Magnetization steps of spins 1/2 on a triangular orthobicupola

All 12 sites have spin s = 1/2. H = Σ J Sᵢ·Sⱼ over 24 bonds:
J = 1 on the path 1–2–…–6, 1–6, 1–7, 1–10, 2–7, 2–10, 3–8, 3–11, 4–8, 4–11, 5–9, 5–12, 6–9, 6–12, 7–8, 7–9, 8–9, 10–11, 10–12, 11–12
Bound the lowest energy E(S) of each total spin. With M the total Sᶻ, which M are provably the ground state's in H − hM?

Bounds on E(S) are rounded outwards (lower ones down, upper ones up), and the largest ε is rounded up. Gaps, steps and percentages come from the printed numbers.

The polarized state has E(6) = 24×0.25 = 6. A magnon Σ uᵢS⁻ᵢ lowers this by ε if εuᵢ = Σⱼ J sⱼ(uᵢ − uⱼ). Here Σⱼ J sⱼ is 2 on every site, which leads to ε(ε − 1)(ε − 2)(ε − 5/2)²(ε − 3)(ε³ − (13/2)ε² + (51/4)ε − 57/8)² = 0. The largest ε is the top root of ε³ − (13/2)ε² + (51/4)ε − 57/8, just under 3.2571 (2-fold). Magnons are bosons whose hard cores and SᶻSᶻ repulsion (J > 0) only raise the energy, so E(6 − k) ≥ 6 − 3.2571k, and ε is the saturation field.

For S = 3, split H − (37/12)M into solvable pieces, whose minima add up to a lower bound. S(A) sums the spins on the sites A, and a ⊗ b → c gives the sizes of two spins and of their sum. M′ is a piece's own M:
  S₁·S₆ − M′ is least at 1/2 ⊗ 1/2 → 0: −3/4 − 1×0 = −3/4; likewise S₂·S₃ and S₄·S₅
  (1/6) S₁·S(7,10) − (1/4)M′ is least at 1/2 ⊗ 1 → 1/2: (1/6)×(−1) − (1/4)×(1/2) = −7/24; likewise S₂·S(7,10), S₃·S(8,11), S₄·S(8,11), S₅·S(9,12) and S₆·S(9,12)
  (1/4) S(1,2,7)² − (3/4)M′ is least at spin 1/2: (1/4)×(3/4) − (3/4)×(1/2) = −3/16; likewise S(1,2,10)², S(3,4,8)², S(3,4,11)², S(5,6,9)² and S(5,6,12)²
  (1/2) S(7,8,9)² − (3/2)M′ is least at spin 1/2: (1/2)×(3/4) − (3/2)×(1/2) = −3/8; likewise S(10,11,12)²
  (1/3) S(1,2)·S(7,10) − (1/3)M′ is least at 1 ⊗ 1 → 0: (1/3)×(−2) − (1/3)×0 = −2/3; likewise S(3,4)·S(8,11) and S(5,6)·S(9,12)
Bonds in several pieces get their full J: 2×1/2 = 1 on 1–2; 1/2 + 1/3 + 1/6 = 1 on 1–7 (and bonds equivalent by symmetry). The pieces' fields total 1 + 2×3/4 + 1/3 + 1/4 = 37/12 on 1…6; 3/2 + 3/4 + 1/3 + 2×1/4 = 37/12 on 7…12. Subtract the squares' s(s+1) terms, 45/8. The sum is −3×3/4 − 6×7/24 − 6×3/16 − 2×3/8 − 3×2/3 − 45/8 = −27/2, so at M = S, E(S) ≥ −27/2 + (37/12)S.

A moment bound minimizes ⟨H⟩ requiring only ⟨O†O⟩ ≥ 0 for spin polynomials O of a given degree (at degree 3, scalars and vectors on connected sites), and that S² acts as S(S+1) in the moments used. From degree 2 it also uses two facts about a sector's lowest state: ⟨[H, Sᵢ·Sⱼ×Sₖ]⟩ = 0, and ⟨[O, [H, O]]⟩ ≥ 0 for O = Σ c Sᵢ·Sⱼ. At S = 3 the sizes are 10 (<0.1 s), 162 (0.2 s) and 889 (1 s) moments. Certified bounds on E(S), with the pieces retuned for each S:
S | multiplets | magnons ≥ | pieces ≥ | degree 1 ≥ | degree 2 ≥ | degree 3 ≥ | trial ≤
5 | 11 | 2.742 | 2.583 | −3.108 | 2.640 | 2.742 | 2.743
4 | 54 | −0.515 | −0.834 | −5.803 | −0.481 | −0.309 | −0.226
3 | 154 | −3.772 | −4.250 | −7.957 | −3.003 | −2.883 | −2.784
2 | 275 | −7.029 | −7.000 | −9.572 | −4.844 | −4.734 | −4.547
1 | 297 | −10.286 | −7.500 | −10.647 | −6.041 | −5.921 | −5.758
0 | 132 | −13.543 | −7.500 | −11.185 | −6.563 | −6.473 | −6.466

Relative to the spectrum's width, about 6 + 6.466 = 12.466, the worst gaps to the trial energies are 57% for magnons (at S = 0), 20% for pieces (at S = 2), 47% for degree 1 (at S = 5), 2.4% for degree 2 (at S = 2) and 1.5% for degree 3 (at S = 2).

M = S is lowest wherever its trial energy − hS is below the lower bound − hS′ of every other spin S′. That proves these steps below saturation:
  M = 0 between h = 0 and −5.921 + 6.466 = 0.545
  M = 1 between h = −5.758 + 6.473 = 0.715 and −4.734 + 5.758 = 1.024
  M = 2 between h = −4.547 + 5.921 = 1.374 and −2.883 + 4.547 = 1.664
  M = 3 between h = −2.784 + 4.734 = 1.95 and −0.309 + 2.784 = 2.475
  M = 4 between h = −0.226 + 2.883 = 2.657 and 2.742 + 0.226 = 2.968
  M = 5 between h = 2.743 + 0.309 = 3.052 and 6 − 2.743 = 3.257
The widest of these, at M = 0, spans 17% of the saturation field.